Bottom of the lowest band, from local energies, in a body-centred tetragonal lattice with space group I4/mmm

A particle in the infinite continuum has H = −∇² + V, where

V = 0.6 C₁ − 0.5 C₂
C₁ = cos x cos z + cos y cos z
C₂ = cos x cos y

The coordinates are the phases bᵢ·r of the conventional cell's reciprocal basis, so ∇² = ∂x² + ∂y² + 0.75∂z², with energies in units of ħ²b₁²/2m. Reciprocal vectors G = (h, j, l) have integer entries with h + j + l even, and |G|² = h² + j² + 0.75l². Bound the least energy E₀, which is measured from V's mean.

Bounds are rounded outwards (lower ones down, upper ones up). Percentages come from the printed numbers.

Term by term, V ≥ v = −(0.6×2 + 0.5×1) = −1.7. To improve on E₀ ≥ −1.7, write H = (∇ + ∇S)†·(∇ + ∇S) + ε, with S real and periodic. Here ε = V + ∇²S − |∇S|² is the local energy of exp(−S). The first term is nonnegative and annihilates exp(−S), so min ε ≤ E₀ ≤ max ε (Barta).

Build S from C₁ and C₂. Each symmetrized wave C below has −∇²C = tC, so its coefficient in ∇Cᵢ·∇Cⱼ is that in CᵢCⱼ times (tᵢ + tⱼ − t)/2.

wave | t | size at most
C₁ | 1.75 | 2
C₂ | 2 | 1
C₃ = cos 2z | 3 | 1
C₄ = cos 2x + cos 2y | 4 | 2
C₅ = cos x cos y cos 2z | 5 | 1
C₆ = cos 2x cos y cos z + cos x cos 2y cos z | 5.75 | 2
C₇ = cos 2x cos 2z + cos 2y cos 2z | 7 | 2
C₈ = cos 2x cos 2y | 8 | 1

C₁² = 1/2 + C₂ + (1/2) C₃ + (1/4) C₄ + C₅ + (1/4) C₇, so |∇C₁|² = 7/8 + (3/4) C₂ + (1/8) C₃ − (1/16) C₄ − (3/4) C₅ − (7/16) C₇
C₁C₂ = (1/2) C₁ + (1/2) C₆, so ∇C₁·∇C₂ = (1/2) C₁ − (1/2) C₆
C₂² = 1/4 + (1/4) C₄ + (1/4) C₈, so |∇C₂|² = 1/2 − (1/2) C₈

For S = s₁C₁ + s₂C₂, ε has mean −0.875 s₁² − 0.5 s₂², and its terms include C₁ times 0.6 − 1.75 s₁ − s₁s₂ and C₂ times −0.5 − 2 s₂ − 0.75 s₁².

The coefficients 12/35 and −0.25 would make ∇²S cancel V. Tuned for a term-by-term estimate, S = 0.33 C₁ − 0.29 C₂ gives
ε = −0.1373375 + 0.1182 C₁ − 0.001675 C₂ − 0.0136125 C₃ + 0.00680625 C₄ + 0.081675 C₅ − 0.0957 C₆ + 0.04764375 C₇ + 0.04205 C₈.
The waves add up to at most 0.6758 in size, so E₀ ≥ −0.814.

Tuned for the true minimum, S = 0.33 C₁ − 0.24 C₂ gives
ε = −0.1240875 + 0.1017 C₁ − 0.101675 C₂ − 0.0136125 C₃ + 0.00680625 C₄ + 0.081675 C₅ − 0.0792 C₆ + 0.04764375 C₇ + 0.0288 C₈.
At (0, π/2, π), ε ≈ −0.347, and subdivision proves −0.349 ≤ ε ≤ 0.03 everywhere.

Since min ε is concave in S, it can be maximized numerically, and then proved by subdivision. The listed waves join S in order of their terms' sizes in the last ε above. The shortfall is measured from the upper end of −0.17921 ≤ E₀ ≤ −0.17920, which Ritz's method and a Schur complement give in 851 fully symmetric functions (the ground state is positive, so it has that symmetry).

waves in S | rounded coefficients of C₁, C₂ | E₀ ≥ | relative shortfall | time
C₁ and C₂ | 0.33, −0.24 | −0.349 | 95% | 34 ms
+ C₆, C₇ | 0.36, −0.27 | −0.246 | 37% | 0.5 s
+ C₃, C₄, C₅, C₈ | 0.38, −0.29 | −0.217 | 21% | 0.4 s
+ 8 more from the previous row's ε | 0.39, −0.29 | −0.1865 | 4.1% | 0.7 s
+ 16 more from the previous row's ε | 0.39, −0.29 | −0.1803 | 0.61% | 1.4 s

Add one wave to C₁ and C₂ and optimize again. C₃ with a rounded coefficient of −0.017 gives E₀ ≥ −0.336 (removing 7.7% of the shortfall), C₅ with 0.011 gives −0.332 (10%), C₆ with −0.024 gives −0.278 (42%), C₇ with 0.013 gives −0.305 (26%) and C₈ with 0.0021 gives −0.343 (3.5%). C₄ removes little or nothing.

Second-order perturbation theory gives −0.6²×(1/2)/1.75 − 0.5²×(1/4)/2 ≈ −0.1341, which is provably too high, by about 25% of |E₀|.